Sturmian bounds for Li₃He₂H¹³⁺ as a piece of the face-centred cubic lattice

Nuclei 1–6, of charges 3, 3, 3, 1, 2, 2, are fixed at (0,0,1), (1,0,0), (1,1,1), (2,0,1), (3,0,0) and (3,1,1), in units of 1/√2. An electron in ℝ³, at distances r₁, …, r₆ from them, has H = −½Δ − 3/r₁ − 3/r₂ − 3/r₃ − 1/r₄ − 2/r₅ − 2/r₆ in atomic units. We enclose its ground energy E.

Bounds are rounded outwards (lower ones down, upper ones up), and the ratios Mv/v up for E's lower bound and down for its upper one. Gaps and percentages of −E come from the printed bounds.

The point group Cs makes the sites within {2,3} and {5,6} equivalent. The table gives the distances Rᵢⱼ, the potential of the other charges Zⱼ, and ⟨H⟩ (rounded up) in each nucleus's own 1s orbital. Distances, overlaps and matrices are shown rounded, but used unrounded.
site | to 1 | to 2 | to 3 | to 4 | to 5 | to 6 | Σ Zⱼ/Rᵢⱼ | 1s energy
1 | 0 | 1 | 1 | 1.41 | 2.24 | 2.24 | 8.50 | −12.9
2 | 1 | 0 | 1 | 1 | 1.41 | 1.73 | 9.57 | −13.9
4 | 1.41 | 1 | 1 | 0 | 1 | 1 | 12.1 | −9.61
5 | 2.24 | 1.41 | 1.73 | 1 | 0 | 1 | 8.20 | −9.99
Site 2 gives E ≤ −13.9, and merging all 14 units of charge gives E ≥ −98.

In the inner product of −½Δ + k²/2, k/rᵢ = Σₙ Pᵢₙ/n, where Pᵢₙ projects on the n² Sturmians of shell n about site i (hydrogen orbitals, all with exponent k). So H ≥ −k²/2 exactly when K = Σ ZᵢPᵢₙ/n is at most k (Birman–Schwinger). Past shell N, replacing 1/n by 1/(N+1) raises K and gives a lower bound on E, while replacing it by 0 gives an upper bound. As Σₙ Pᵢₙ = 1, either leaves a finite matrix.

For N = 1, K ≤ 7 + ½Σ ZᵢPᵢ₁, and that sum's nonzero eigenvalues are those of Mᵢⱼ = S(Rᵢⱼ)Zⱼ, with the overlap S(R) = (1+kR)e^(−kR). For a positive v, the top one lies between the least and greatest (Mv)ᵢ/vᵢ (Collatz–Wielandt). At k = 8.6, S(1) = 0.0018 and the rest are under 0.0005. With v = 1 the greatest ratio is 3.013. So K ≤ 7 + 3.013/2 ≤ 8.6, and E ≥ −36.98.
For the upper bound, K ≥ Σ ZᵢPᵢ₁. At k = 3.7, S(1) = 0.116, S(1.41) = 0.033, S(1.73) = 0.012 and S(2.24) = 0.0024. Here are M, with its columns summed over equivalent sites, and a v:
M | 1 | 2,3 | 4 | 5,6 | v | Mv/v
1 | 3 | 0.697 | 0.033 | 0.009 | 4 | 3.705
2 | 0.349 | 3.349 | 0.116 | 0.091 | 4 | 3.726
4 | 0.100 | 0.697 | 1 | 0.465 | 1 | 4.188
5 | 0.007 | 0.136 | 0.116 | 2.232 | 0 | –
So K reaches 3.705 ≥ 3.7, and E ≤ −6.845.

More shells, with k tuned, give these bounds in interval arithmetic. Only functions invariant under Cs are needed, as the ground state is positive.
N | functions | tail 14/(N+1) | lower | upper | gap/(−E) | time
1 | 4 | 7 | −36.2 | −6.9 | 192% | 20 ms
2 | 18 | 14/3 | −22.6 | −9.5 | 86% | 20 ms
3 | 48 | 7/2 | −17.9 | −12.0 | 39% | 20 ms
4 | 100 | 14/5 | −16.4 | −13.4 | 20% | 30 ms
6 | 294 | 2 | −15.59 | −14.89 | 4.6% | 70 ms
8 | 648 | 14/9 | −15.46 | −15.20 | 1.7% | 0.3 s
11 | 1584 | 7/6 | −15.40 | −15.29 | 0.72% | 2.5 s
From N = 6 to 11 the gap falls like N^−3.1. The upper bound passes site 2's −13.9 by N = 6. An uncertified Ritz calculation in 339 Gaussians gives −15.36.

A cut only misprices the weight beyond it. Here, uncertified, are the N = 11 trial state's weights ⟨Pᵢₙ⟩ in percent, the Gaussians' ⟨1/rᵢ⟩ = −∂E/∂Zᵢ, and the same derivative of the N = 2 lower bound.
site | n=1 | 2 | 3 | 4 | 5 | 6 | 7 | n>7 | ⟨1/rᵢ⟩ | at N=2
1 | 11.7 | 18.7 | 30.2 | 25.8 | 7.3 | 1.8 | 1.3 | 3.2 | 1.40 | 3.56
2 | 29.3 | 26.3 | 23.8 | 13.4 | 2.8 | 1.5 | 0.8 | 2.1 | 1.92 | 3.62
4 | 2.9 | 13.7 | 32.6 | 32.9 | 9.9 | 2.0 | 1.7 | 4.3 | 1.09 | 2.15
5 | 0.1 | 0.8 | 4.2 | 14.2 | 27.3 | 27.2 | 13.1 | 13.1 | 0.639 | 2.14
So ⟨−½Δ⟩ ≈ −15.36 + 3×1.40 + 6×1.92 + 1.09 + 4×0.639 ≈ 4.0. Cutting only some sites from 8 shells to 2 drops the lower bound from −15.46 to −18.06 for {5,6} (17% of −E), −16.49 for {2,3} (6.7%), −16.15 for {1} (4.5%) and −15.70 for {4} (1.6%).

Taking one nucleus away, with the others fixed, releases its repulsion less the rise in E:
removed | N | new E | repulsion lost | net energy released
1 | 10 | [−12.10, −11.98] | [25.48, 25.49] | [22.06, 22.30]
2 | 8 | [−11.57, −11.30] | [28.70, 28.71] | [24.60, 24.99]
4 | 10 | [−14.36, −14.21] | [12.12, 12.13] | [10.93, 11.20]
5 | 8 | [−14.18, −13.99] | [16.39, 16.40] | [14.98, 15.29]
Losing nucleus 2 provably releases most among these.